From DQG towards DQG+T1+T2, one inequality at a time: As₂ at 2.5 Å, (6e, 6o)

The bond is stretched from 2.09 to 2.5 Å. H is the Coulomb Hamiltonian of 6 electrons in the 6 natural orbitals of a ¹Ag CASSCF/cc-pVDZ solution, with 30 inner orbitals (8 ag, 1 b₁g, 3 b₂g, 3 b₃g, 1 au, 8 b₁u, 3 b₂u, 3 b₃u) kept full. This finite model is defined by its integrals in double precision, and its lower bounds say nothing about the continuum.

Orbitals (D2h labels; main atomic weights):
1 (ag): σ; As 4p 99%
2 (b₂u), 3 (b₃u): π; As 4p 100%
4 (b₂g), 5 (b₃g): π*; As 4p 100%
6 (b₁u): σ*; As 4p 88%, As 4s 10%

The determinant Φ with occupations |222000⟩ lies at −4468.2688 hartree. E is H's lowest singlet eigenvalue, in millihartree (mEh) from there, and −E will be called the correlation energy. Starting from the DQG lower bound, how much does each short violated inequality of type T1 or T2 buy?

Energy bounds are rounded outwards (lower ones down, upper ones up). The gaps and percentages that follow come from the printed numbers.

⟨H⟩ is linear in the one- and two-electron density matrices (the moments), so its minimum under conditions that every state obeys is a lower bound, here certified in interval arithmetic. The minimizing moments are called the optimum. With annihilators a, occupations n = a†a and their total N, ⟨B†B⟩ ≥ 0 for any linear combination B of monomials aa (D), a†a† (Q) or a†a (G). For aaa (T1) or a†aa (T2), the three-electron terms cancel in ⟨B†B + BB†⟩ ≥ 0. The moments are spin-invariant, and obey the sum rules ⟨X(N − 6)⟩ = ⟨XS_z⟩ = 0 for X = 1 or a†a.

Full CI (32 ¹Ag functions) gives a state Ψ with the leading weights |222000⟩ 0.730, |220200⟩ 0.070, |202020⟩ 0.070, |211110⟩ 0.057, |121101⟩ 0.015, |112011⟩ 0.015 and occupations 1.927, 1.734, 1.734, 0.266, 0.266, 0.073. Ψ proves E ≤ −134.53 and is numerically exact, so a lower bound's gap to that is its own slack. DQG gives E ≥ −142.82, a gap of 6.2% of the correlation energy, and DQG+T1+T2 gives E ≥ −136.55 (1.5%, in 0.2 s). Each step below finds a few monomials that expose a violation in the last optimum, imposes the condition on all their combinations (a small block of its matrix), and minimizes again. Progress is given as a share of the way from DQG to DQG+T1+T2. Moments are uncertified, and those of the DQG optimum include the occupations 1.918, 1.744, 1.744, 0.256, 0.256, 0.082.

Step 1. The optimum violates T1 on orbitals 2, 3 [π] and 4, 5 [π*]. Take B₁ = a₅↑a₄↑a₃↓ and B₂ = a₅↓a₅↑a₂↑ (braces are anticommutators).
rounded mean of | Ψ | DQG
{B₁†, B₁} = n₃↓n₄↑n₅↑ + (1−n₃↓)(1−n₄↑)(1−n₅↑) = 1 − n₃↓ − n₄↑ − n₅↑ + n₃↓n₄↑ + n₃↓n₅↑ + n₄↑n₅↑ | 0.008 | 0.005
{B₂†, B₂} = n₂↑n₅↑n₅↓ + (1−n₂↑)(1−n₅↑)(1−n₅↓) | 0.002 | 0.000
{B₁†, B₂} = −[n₅↑ + (1−n₅↑)]a†₃↓a†₄↑a₅↓a₂↑ = −a†₃↓a†₄↑a₅↓a₂↑ | 0.000 | −0.011
In the last column B₂ has a mean square of about zero, which by Cauchy–Schwarz leaves no room for such a cross term. For B = B₁ + B₂, ⟨B†B + BB†⟩ = 0.005 + 0.000 − 2×0.011 = −0.017, against 0.010 in Ψ. Then E ≥ −142.58, up by 0.24, and 3.8% of the way.

Step 2. The optimum violates T2 on orbitals 1 [σ], 2, 3 [π] and 6 [σ*]. Take B₁ = a†₂↓a₂↑a₁↑, B₂ = a†₃↓a₃↑a₁↑ and B₃ = a†₆↓a₆↑a₁↑.
rounded mean of | Ψ | after step 1
{B₁†, B₁} = n₁↑n₂↑(1−n₂↓) + (1−n₁↑)(1−n₂↑)n₂↓ = n₂↓ + n₁↑n₂↑ − n₁↑n₂↓ − n₂↑n₂↓ | 0.031 | 0.033
{B₂†, B₂} = n₁↑n₃↑(1−n₃↓) + (1−n₁↑)(1−n₃↑)n₃↓ | 0.031 | 0.032
{B₃†, B₃} = n₁↑n₆↑(1−n₆↓) + (1−n₁↑)(1−n₆↑)n₆↓ | 0.010 | 0.003
{B₁†, B₂} = [n₁↑ + (1−n₁↑)]a†₂↑a†₃↓a₃↑a₂↓ = a†₂↑a†₃↓a₃↑a₂↓ | −0.029 | −0.035
{B₁†, B₃} = [n₁↑ + (1−n₁↑)]a†₂↑a†₆↓a₆↑a₂↓ = a†₂↑a†₆↓a₆↑a₂↓ | 0.003 | 0.005
{B₂†, B₃} = [n₁↑ + (1−n₁↑)]a†₃↑a†₆↓a₆↑a₃↓ = a†₃↑a†₆↓a₆↑a₃↓ | 0.003 | 0.007
For B = B₁ + B₂ − B₃, the last column gives ⟨B†B + BB†⟩ = 0.033 + 0.032 + 0.003 − 2×0.035 − 2×0.005 − 2×0.007 = −0.026, against 0.002 in Ψ. Then E ≥ −141.50, up by 1.08, and 21% of the way.

Step 3. The optimum violates T2 on orbitals 2, 3 [π] and 4, 5 [π*]. Take B₁ = a†₄↓a₅↓a₅↑ and B₂ = a†₃↓a₅↑a₂↓.
rounded mean of | Ψ | after step 2
{B₁†, B₁} = (1−n₄↓)n₅↑n₅↓ + n₄↓(1−n₅↑)(1−n₅↓) = n₄↓ − n₄↓n₅↑ − n₄↓n₅↓ + n₅↑n₅↓ | 0.157 | 0.171
{B₂†, B₂} = n₂↓(1−n₃↓)n₅↑ + (1−n₂↓)n₃↓(1−n₅↑) | 0.038 | 0.036
{B₁†, B₂} = −[n₅↑ + (1−n₅↑)]a†₃↓a†₅↓a₄↓a₂↓ = −a†₃↓a†₅↓a₄↓a₂↓ | 0.071 | 0.085
In the last column the cross term's size exceeds the Cauchy–Schwarz limit √(0.171×0.036) = 0.078. For B = B₁ − 2B₂, ⟨B†B + BB†⟩ = 0.171 + 4×0.036 − 4×0.085 = −0.025, against 0.025 in Ψ. Then E ≥ −141.44, up by 0.06, and 22% of the way.

Step 4. The optimum violates T1 on orbitals 1 [σ], 2 [π], 5 [π*] and 6 [σ*]. Take B₁ = a₆↑a₂↑a₁↓ and B₂ = a₅↑a₂↓a₂↑.
rounded mean of | Ψ | after step 3
{B₁†, B₁} = n₁↓n₂↑n₆↑ + (1−n₁↓)(1−n₂↑)(1−n₆↑) = 1 − n₁↓ − n₂↑ − n₆↑ + n₁↓n₂↑ + n₁↓n₆↑ + n₂↑n₆↑ | 0.020 | 0.020
{B₂†, B₂} = n₂↑n₂↓n₅↑ + (1−n₂↑)(1−n₂↓)(1−n₅↑) | 0.002 | −0.001
{B₁†, B₂} = −[n₂↑ + (1−n₂↑)]a†₁↓a†₆↑a₅↑a₂↓ = −a†₁↓a†₆↑a₅↑a₂↓ | −0.003 | −0.009
The last column's −0.001 for B₂ is already impossible, and the cross term makes it worse. For B = B₁ + 2B₂, ⟨B†B + BB†⟩ = 0.020 − 4×0.001 − 4×0.009 = −0.020, against 0.016 in Ψ. Then E ≥ −141.31, up by 0.13, and 24% of the way.

Step 5. The optimum violates T2 on orbitals 1 [σ], 4, 5 [π*] and 6 [σ*]. Take B₁ = a†₅↓a₆↑a₅↑, B₂ = a†₄↓a₆↑a₄↑ and B₃ = a†₁↓a₆↑a₁↑.
rounded mean of | Ψ | after step 4
{B₁†, B₁} = n₅↑(1−n₅↓)n₆↑ + (1−n₅↑)n₅↓(1−n₆↑) = n₅↓ − n₅↑n₅↓ + n₅↑n₆↑ − n₅↓n₆↑ | 0.031 | 0.031
{B₂†, B₂} = n₄↑(1−n₄↓)n₆↑ + (1−n₄↑)n₄↓(1−n₆↑) | 0.031 | 0.030
{B₃†, B₃} = n₁↑(1−n₁↓)n₆↑ + (1−n₁↑)n₁↓(1−n₆↑) | 0.010 | 0.002
{B₁†, B₂} = [n₆↑ + (1−n₆↑)]a†₄↓a†₅↑a₅↓a₄↑ = a†₄↓a†₅↑a₅↓a₄↑ | −0.029 | −0.032
{B₁†, B₃} = [n₆↑ + (1−n₆↑)]a†₁↓a†₅↑a₅↓a₁↑ = a†₁↓a†₅↑a₅↓a₁↑ | 0.003 | 0.005
{B₂†, B₃} = [n₆↑ + (1−n₆↑)]a†₁↓a†₄↑a₄↓a₁↑ = a†₁↓a†₄↑a₄↓a₁↑ | 0.003 | 0.005
For B = B₁ + B₂ − B₃, the last column gives ⟨B†B + BB†⟩ = 0.031 + 0.030 + 0.002 − 2×0.032 − 2×0.005 − 2×0.005 = −0.021, against 0.002 in Ψ. Then E ≥ −140.91, up by 0.40, and 30% of the way.

Step 6. The optimum violates T1 on orbitals 1 [σ], 2, 3 [π], 4, 5 [π*] and 6 [σ*]. Take B₁ = a₅↑a₄↓a₃↑, B₂ = a₆↓a₅↑a₁↑ and B₃ = a₅↓a₅↑a₂↑.
rounded mean of | Ψ | after step 5
{B₁†, B₁} = n₃↑n₄↓n₅↑ + (1−n₃↑)(1−n₄↓)(1−n₅↑) = 1 − n₃↑ − n₄↓ − n₅↑ + n₃↑n₄↓ + n₃↑n₅↑ + n₄↓n₅↑ | 0.036 | 0.039
{B₂†, B₂} = n₁↑n₅↑n₆↓ + (1−n₁↑)(1−n₅↑)(1−n₆↓) | 0.020 | 0.018
{B₃†, B₃} = n₂↑n₅↑n₅↓ + (1−n₂↑)(1−n₅↑)(1−n₅↓) | 0.002 | 0.003
{B₁†, B₂} = −[n₅↑ + (1−n₅↑)]a†₃↑a†₄↓a₆↓a₁↑ = −a†₃↑a†₄↓a₆↓a₁↑ | −0.003 | −0.009
{B₁†, B₃} = −[n₅↑ + (1−n₅↑)]a†₃↑a†₄↓a₅↓a₂↑ = −a†₃↑a†₄↓a₅↓a₂↑ | 0.007 | 0.014
{B₂†, B₃} = [n₅↑ + (1−n₅↑)]a†₁↑a†₆↓a₅↓a₂↑ = a†₁↑a†₆↓a₅↓a₂↑ | 0.003 | 0.008
For B = B₁ + B₂ − 2B₃, the last column gives ⟨B†B + BB†⟩ = 0.039 + 0.018 + 4×0.003 − 2×0.009 − 4×0.014 − 4×0.008 = −0.037, against 0.018 in Ψ. Then E ≥ −140.45, up by 0.46, and 38% of the way.

Step 7. The optimum violates T1 on orbitals 1 [σ], 3 [π], 4 [π*] and 6 [σ*]. Take B₁ = a₆↑a₄↓a₃↑ and B₂ = a₆↓a₆↑a₁↑.
rounded mean of | Ψ | after step 6
{B₁†, B₁} = n₃↑n₄↓n₆↑ + (1−n₃↑)(1−n₄↓)(1−n₆↑) = 1 − n₃↑ − n₄↓ − n₆↑ + n₃↑n₄↓ + n₃↑n₆↑ + n₄↓n₆↑ | 0.028 | 0.021
{B₂†, B₂} = n₁↑n₆↑n₆↓ + (1−n₁↑)(1−n₆↑)(1−n₆↓) | 0.001 | 0.000
{B₁†, B₂} = −[n₆↑ + (1−n₆↑)]a†₃↑a†₄↓a₆↓a₁↑ = −a†₃↑a†₄↓a₆↓a₁↑ | −0.003 | −0.010
In the last column B₂ has a mean square of about zero, which by Cauchy–Schwarz leaves no room for such a cross term. For B = B₁ + 2B₂, ⟨B†B + BB†⟩ = 0.021 + 4×0.000 − 4×0.010 = −0.019, against 0.020 in Ψ. Then E ≥ −140.23, up by 0.22, and 41% of the way.

Step 8. The optimum violates T1 on orbitals 2, 3 [π] and 4, 5 [π*]. Take B₁ = a₄↓a₄↑a₂↑ and B₂ = a₅↑a₄↓a₃↑.
rounded mean of | Ψ | after step 7
{B₁†, B₁} = n₂↑n₄↑n₄↓ + (1−n₂↑)(1−n₄↑)(1−n₄↓) = 1 − n₂↑ − n₄↑ − n₄↓ + n₂↑n₄↑ + n₂↑n₄↓ + n₄↑n₄↓ | 0.155 | 0.168
{B₂†, B₂} = n₃↑n₄↓n₅↑ + (1−n₃↑)(1−n₄↓)(1−n₅↑) | 0.036 | 0.031
{B₁†, B₂} = −[n₄↓ + (1−n₄↓)]a†₂↑a†₄↑a₅↑a₃↑ = −a†₂↑a†₄↑a₅↑a₃↑ | 0.071 | 0.080
In the last column the cross term's size exceeds the Cauchy–Schwarz limit √(0.168×0.031) = 0.072. For B = B₁ − 2B₂, ⟨B†B + BB†⟩ = 0.168 + 4×0.031 − 4×0.080 = −0.028, against 0.015 in Ψ. Then E ≥ −140.11, up by 0.12, and 43% of the way.

Some later steps, taken in the same way:
step | type | the block's lowest eigenvalue | E ≥ | of the way | gap over −E
10 | T1 | −0.0062 | −139.91 | 46% | 4.0%
15 | T1 | −0.0036 | −139.73 | 49% | 3.9%
20 | T1 | −0.0015 | −139.31 | 56% | 3.6%
30 | T1 | −0.00084 | −138.73 | 65% | 3.1%
40 | T1 | −0.00018 | −138.51 | 69% | 3.0%

At step 10, withdrawing the block of step 1, 2, 3, 4, 5, 6, 7 or 8 would cost 0.01, 1.28, under 0.01, under 0.01, 0.40, 0.46, 0.33 or 0.16 mEh. After step 40, the whole matrices still have an eigenvalue of −0.0021 in T1 and −0.0073 in T2.